Bottom of the lowest band, from local energies, in a hexagonal lattice with space group P321

A particle in the infinite continuum has H = −∇² + V, where

V = −C₁ + C₂
C₁ = cos(x − z) + cos(y + z) + cos(x − y + z)
C₂ = [sin(2x − y) − sin(x − 2y) − sin(x + y)] cos z

The coordinates are the phases bᵢ·r of the cell's reciprocal basis, so ∇² = ∂x² + ∂x∂y + ∂y² + 0.5∂z², with energies in units of ħ²b₁²/2m. Reciprocal vectors G = (h, j, l) have integer entries, and |G|² = h² + hj + j² + 0.5l². Bound the least energy E₀, which is measured from V's mean.

Bounds are rounded outwards (lower ones down, upper ones up). Percentages come from the printed numbers.

Term by term V ≥ −(1×3 + 1×3) = −6, and subdividing the cell proves V ≥ v = −3.01. To improve on E₀ ≥ −3.01, write H = (∇ + ∇S)†·(∇ + ∇S) + ε, with S real and periodic. Here ε = V + ∇²S − |∇S|² is the local energy of exp(−S). The first term is nonnegative and annihilates exp(−S), so min ε ≤ E₀ ≤ max ε (Barta).

Build S from C₁ and C₂. Each symmetrized wave C below has −∇²C = tC, so its coefficient in ∇Cᵢ·∇Cⱼ is that in CᵢCⱼ times (tᵢ + tⱼ − t)/2.

wave | t | size at most
C₁ | 1.5 | 3
C₂ | 3.5 | 3
C₃ = cos 2z | 2 | 1
C₄ = cos(2x − y) + cos(x − 2y) + cos(x + y) | 3 | 3
C₅ = cos(x + 2z) + cos(y − 2z) + cos(x − y − 2z) | 3 | 3
C₆ = [cos(2x − y) + cos(x − 2y) + cos(x + y)] cos 2z | 5 | 3
C₇ = cos(2x − 2z) + cos(2y + 2z) + cos(2x − 2y + 2z) | 6 | 3
C₈ = sin(3x − 2y) + sin(3x − y) − sin(2x − 3y) − sin(2x + y) − sin(x − 3y) − sin(x + 2y) | 7 | 6
C₉ = cos 3x + cos 3y + cos(3x − 3y) | 9 | 3
C₁₀ = sin(3x − 2y + 2z) + sin(3x − y − 2z) − sin(2x − 3y + 2z) − sin(2x + y − 2z) − sin(x − 3y − 2z) − sin(x + 2y + 2z) | 9 | 6
C₁₁ = cos(3x + 2z) + cos(3y − 2z) + cos(3x − 3y − 2z) | 11 | 3
C₁₂ = cos(3x − 2z) + cos(3y + 2z) + cos(3x − 3y + 2z) | 11 | 3
C₁₃ = cos(4x − 2y) + cos(2x − 4y) + cos(2x + 2y) | 12 | 3
C₁₄ = [cos(4x − 2y) + cos(2x − 4y) + cos(2x + 2y)] cos 2z | 14 | 3

C₁² = 3/2 + C₄ + C₅ + (1/2) C₇, so |∇C₁|² = 9/4 − (3/4) C₇
C₁C₂ = (1/4) C₈ + (1/4) C₁₀, so ∇C₁·∇C₂ = −(1/4) C₈ − (1/2) C₁₀
C₂² = 3/4 + (3/4) C₃ − (1/2) C₄ − (1/2) C₆ + (1/2) C₉ + (1/4) C₁₁ + (1/4) C₁₂ − (1/4) C₁₃ − (1/4) C₁₄, so |∇C₂|² = 21/8 + (15/8) C₃ − C₄ − (1/2) C₆ − (1/2) C₉ − (1/2) C₁₁ − (1/2) C₁₂ + (5/8) C₁₃ + (7/8) C₁₄

For S = s₁C₁ + s₂C₂, ε has mean −2.25 s₁² − 2.625 s₂², and its terms include C₁ times −1 − 1.5 s₁ and C₂ times 1 − 3.5 s₂.

The coefficients −2/3 and 2/7 would make ∇²S cancel V. Tuned for a term-by-term estimate, S = −0.28 C₁ + 0.22 C₂ gives
ε = −0.30345 − 0.58 C₁ + 0.23 C₂ − 0.09075 C₃ + 0.0484 C₄ + 0.0242 C₆ + 0.0588 C₇ − 0.0308 C₈ + 0.0242 C₉ − 0.0616 C₁₀ + 0.0242 C₁₁ + 0.0242 C₁₂ − 0.03025 C₁₃ − 0.04235 C₁₄.
The waves add up to at most 3.9050 in size, so E₀ ≥ −4.209, which is no better than v.

Tuned for the true minimum, S = −0.37 C₁ + 0.18 C₂ gives
ε = −0.393075 − 0.445 C₁ + 0.37 C₂ − 0.06075 C₃ + 0.0324 C₄ + 0.0162 C₆ + 0.102675 C₇ − 0.0333 C₈ + 0.0162 C₉ − 0.0666 C₁₀ + 0.0162 C₁₁ + 0.0162 C₁₂ − 0.02025 C₁₃ − 0.02835 C₁₄.
At (0, 0, 0), ε ≈ −1.335, and subdivision proves −1.387 ≤ ε ≤ 1.34 everywhere.

Since min ε is concave in S, it can be maximized numerically, and then proved by subdivision. The listed waves join S in order of their terms' sizes in the last ε above. The shortfall is measured from the upper end of −0.9623 ≤ E₀ ≤ −0.9622, which Ritz's method and a Schur complement give in 476 fully symmetric functions (the ground state is positive, so it has that symmetry).

waves in S | rounded coefficients of C₁, C₂ | E₀ ≥ | relative shortfall | time
C₁ and C₂ | −0.37, 0.18 | −1.384 | 44% | 0.2 s
+ C₇, C₁₀ | −0.47, 0.21 | −1.249 | 30% | 0.4 s
+ C₄, C₈, C₁₄ | −0.49, 0.22 | −1.196 | 24% | 4.4 s
+ C₃, C₅, C₆, C₉, C₁₁, C₁₂, C₁₃ | −0.49, 0.23 | −1.082 | 12% | 0.7 s
+ 14 more from the previous row's ε | −0.52, 0.24 | −1.028 | 6.8% | 1.2 s

Add one wave to C₁ and C₂ and optimize again, for six of the twelve others. C₃ with a rounded coefficient of −0.043 gives E₀ ≥ −1.343 (removing 9.7% of the shortfall), C₄ with 0.014 gives −1.357 (6.4%) and C₇ with 0.0093 gives −1.346 (9.0%). C₈, C₁₀ and C₁₄ each remove little or nothing.

Second-order perturbation theory gives −1²×(3/2)/1.5 − 1²×(3/4)/3.5 ≈ −1.214, which is provably too low, by about 26% of |E₀|.